Building a superpotential for a potential that changes its power, one function at a time

In the continuum in three dimensions, H = −∇² + V(r) (ħ = 1, mass ½), with V(r) = 30(1 + r²)^(3/2). Bound the lowest level E with ℓ = 0 and with ℓ = 1 by factorizing H. Errors are relative to the kinetic energy.

Bounds are rounded outwards (lower ones down, upper ones up). Errors come from the printed numbers, unless stated otherwise; those marked "under" are worst cases, rounded up.

For ℓ = 0 and any φ(r), let A = d/dr − 1/r + φ. On reduced radial functions H = A†A + L, where L = V + φ′ + 2φ/r − φ², so E ≥ inf L (Barta), as A†A ≥ 0. If the solution of Au = 0 has a finite norm and energy, it gives the upper bound ⟨L⟩. Maximizing inf L is a convex problem. Of 33 candidate terms, each step adds the one that does best and can be rounded and proved in interval arithmetic, with near ties going to the shorter formula. A few of the others, picked by rank, are compared with it, using unrounded and uncertified optima. The tables give each step's bounds, L at a few radii, and the time to round and prove the lower bound. Errors are measured from the middle of the node count's interval.

1. Alone, r leaves an error of 2.8%. Using r/√(1 + r²) instead would make it 5.2 times as large, and using r/(1 + r²) instead would make it 9.1 times as large. With φ = 7r, L = 21 − 49r² + 30(1 + r²)^(3/2) ≥ 50.63, tightest at r ≈ 0.43. Here u = r exp(−3.5r²).
2. Adding r e^(−r²) removes 90% of the error. That gain would be 96% as large with r/√(1 + r²), under 1% with e^(−r) and under 1% with a constant. With φ = 7.75r − 0.783r e^(−r²), L = 23.25 − 60.0625r² + 30(1 + r²)^(3/2) − 2.349e^(−r²) + 13.7025r²e^(−r²) − 0.613089r²e^(−2r²) ≥ 50.901, tightest at r ≈ 0 and 0.57. Here u = r exp(−3.875r² − 0.3915e^(−r²)).
3. Adding r/(1 + r²) removes 74% of the error. That gain would be 98% as large with r e^(−4r²), 43% with a constant and 25% with 1/r. With φ = 7.65r − 1.7r e^(−r²) + 1.0285r/(1 + r²), L = 22.95 − 58.5225r² + 30(1 + r²)^(3/2) + 3.0855/(1 + r²) − 15.73605r²/(1 + r²) − 3.11481225r²/(1 + r²)² − 5.1e^(−r²) + 29.41r²e^(−r²) + 3.4969r²e^(−r²)/(1 + r²) − 2.89r²e^(−2r²) ≥ 50.9228, tightest at r ≈ 0.30 and 0.70.
4. Adding r/√(1 + r²) removes 95% of the error. That gain would be 65% as large with r e^(−4r²). With φ = 12.44r + 1.083r e^(−r²) + 2.929r/(1 + r²) − 9.4746r/√(1 + r²), φ′ = 12.44 + 1.083(1 − 2r²)e^(−r²) − 2.929(1 + r)(r − 1)/(1 + r²)² − 9.4746/(1 + r²)^(3/2) and L ≥ 50.92994, tightest at r ≈ 0.34 and 0.65.
5. Adding r/√(0.25 + r²) removes 81% of the error. That gain would be 95% as large with r/(0.25 + r²). With φ = 12.38r + 0.99r e^(−r²) + 3.0282r/(1 + r²) − 9.39167r/√(1 + r²) − 0.014888r/√(0.25 + r²), φ′ = 12.38 + 0.99(1 − 2r²)e^(−r²) − 3.0282(1 + r)(r − 1)/(1 + r²)² − 9.39167/(1 + r²)^(3/2) − 0.029776/(1 + 4r²)^(3/2) and L ≥ 50.93026, tightest at r ≈ 0, 0.38 and 0.69.

A validated node count gives 50.9303332 < E < 50.9303333, with a kinetic energy near 10.8.
step | lower | error | upper | error | L(0.07) | L(0.24) | L(0.41) | L(0.61) | L(0.9) | time
1 | 50.63 | 2.8% | 50.945 | 0.14% | 50.98 | 50.81 | 50.64 | 50.98 | 54.36 | 20 ms
2 | 50.901 | 0.27% | 50.93068 | 0.0032% | 50.903 | 50.915 | 50.915 | 50.905 | 51.447 | 60 ms
3 | 50.9228 | 0.070% | 50.930386 | 0.00049% | 50.9339 | 50.9242 | 50.9258 | 50.9270 | 51.054 | 0.1 s
4 | 50.92994 | 0.0036% | 50.93033330 | under 1×10⁻⁶% | 50.93193 | 50.93029 | 50.93005 | 50.93001 | 50.93538 | 0.2 s
5 | 50.93026 | 0.00068% | 50.93033329 | under 9×10⁻⁷% | 50.930309 | 50.930378 | 50.930266 | 50.930316 | 50.931178 | 0.4 s

Refitting without one term multiplies the final unrounded error by 160 (r), 19 (r e^(−r²)), 140 (r/(1 + r²)), 63 (r/√(1 + r²)) and 5.2 (r/√(0.25 + r²)). At step 4 the dual optimum (uncertified), the lowest-energy distribution that these terms can't rule out, puts probabilities 0.6933, 0.3057 and 0.0010 at r ≈ 0.318, 0.667 and 1.37. Its ⟨r⟩ ≈ 0.426 and ⟨V⟩ ≈ 40.1 compare with the true 0.421 and 40.1.

For ℓ = 1, L = V + φ′ + 4φ/r − φ².

1. Alone, r leaves an error of 2.4%. Using r/√(4 + r²) instead would make it 2.3 times as large, and using r/(4 + r²) instead would make it 3.6 times as large. With φ = 7.2r, L = 36 − 51.84r² + 30(1 + r²)^(3/2) ≥ 64.9, tightest at r ≈ 0.57. Here u = r² exp(−3.6r²).
2. Adding r/√(4 + r²) removes 99% of the error. That gain would be 99.7% as large with r e^(−0.25r²). With φ = 12.76r − 11.3826r/√(4 + r²), L = 63.8 − 162.8176r² + 30(1 + r²)^(3/2) − 56.913/√(4 + r²) + 290.483952r²/√(4 + r²) − 129.56358276r²/(4 + r²) + 11.3826r²/(4 + r²)^(3/2) ≥ 65.3435, tightest at r ≈ 0 and 0.68. Here u = r² exp(11.3826√(4 + r²) − 6.38r²).
3. Adding r/(4 + r²) removes 80% of the error. That gain would be 98% as large with r e^(−r²). With φ = 13.7r − 15.24r/√(4 + r²) + 3.9599r/(4 + r²), L = 68.5 − 187.69r² + 30(1 + r²)^(3/2) − 76.2/√(4 + r²) + 417.576r²/√(4 + r²) + 19.7995/(4 + r²) − 340.75886r²/(4 + r²) + 135.937752r²/(4 + r²)^(3/2) − 23.60060801r²/(4 + r²)² ≥ 65.34605, tightest at r ≈ 0.47 and 0.81.

A validated node count gives 65.3466844 < E < 65.3466846, with a kinetic energy near 18.4.
step | lower | error | upper | error | L(0.2) | L(0.37) | L(0.54) | L(0.74) | L(1) | time
1 | 64.9 | 2.4% | 65.367 | 0.11% | 65.74 | 65.27 | 64.92 | 65.37 | 69.01 | 10 ms
2 | 65.3435 | 0.017% | 65.3466891 | 0.000025% | 65.3440 | 65.3448 | 65.3445 | 65.3441 | 65.3967 | 90 ms
3 | 65.34605 | 0.0034% | 65.34668478 | under 3×10⁻⁶% | 65.34823 | 65.34635 | 65.34617 | 65.34625 | 65.35355 | 0.1 s

At step 3 the dual optimum (uncertified), the lowest-energy distribution that these terms can't rule out, puts probabilities 0.73 and 0.27 at r ≈ 0.46 and 0.83. Its ⟨r⟩ ≈ 0.560 and ⟨V⟩ ≈ 47.0 compare with the true 0.555 and 46.9.

These factorizations alone put the excitation energy between 14.41571 and 14.41643.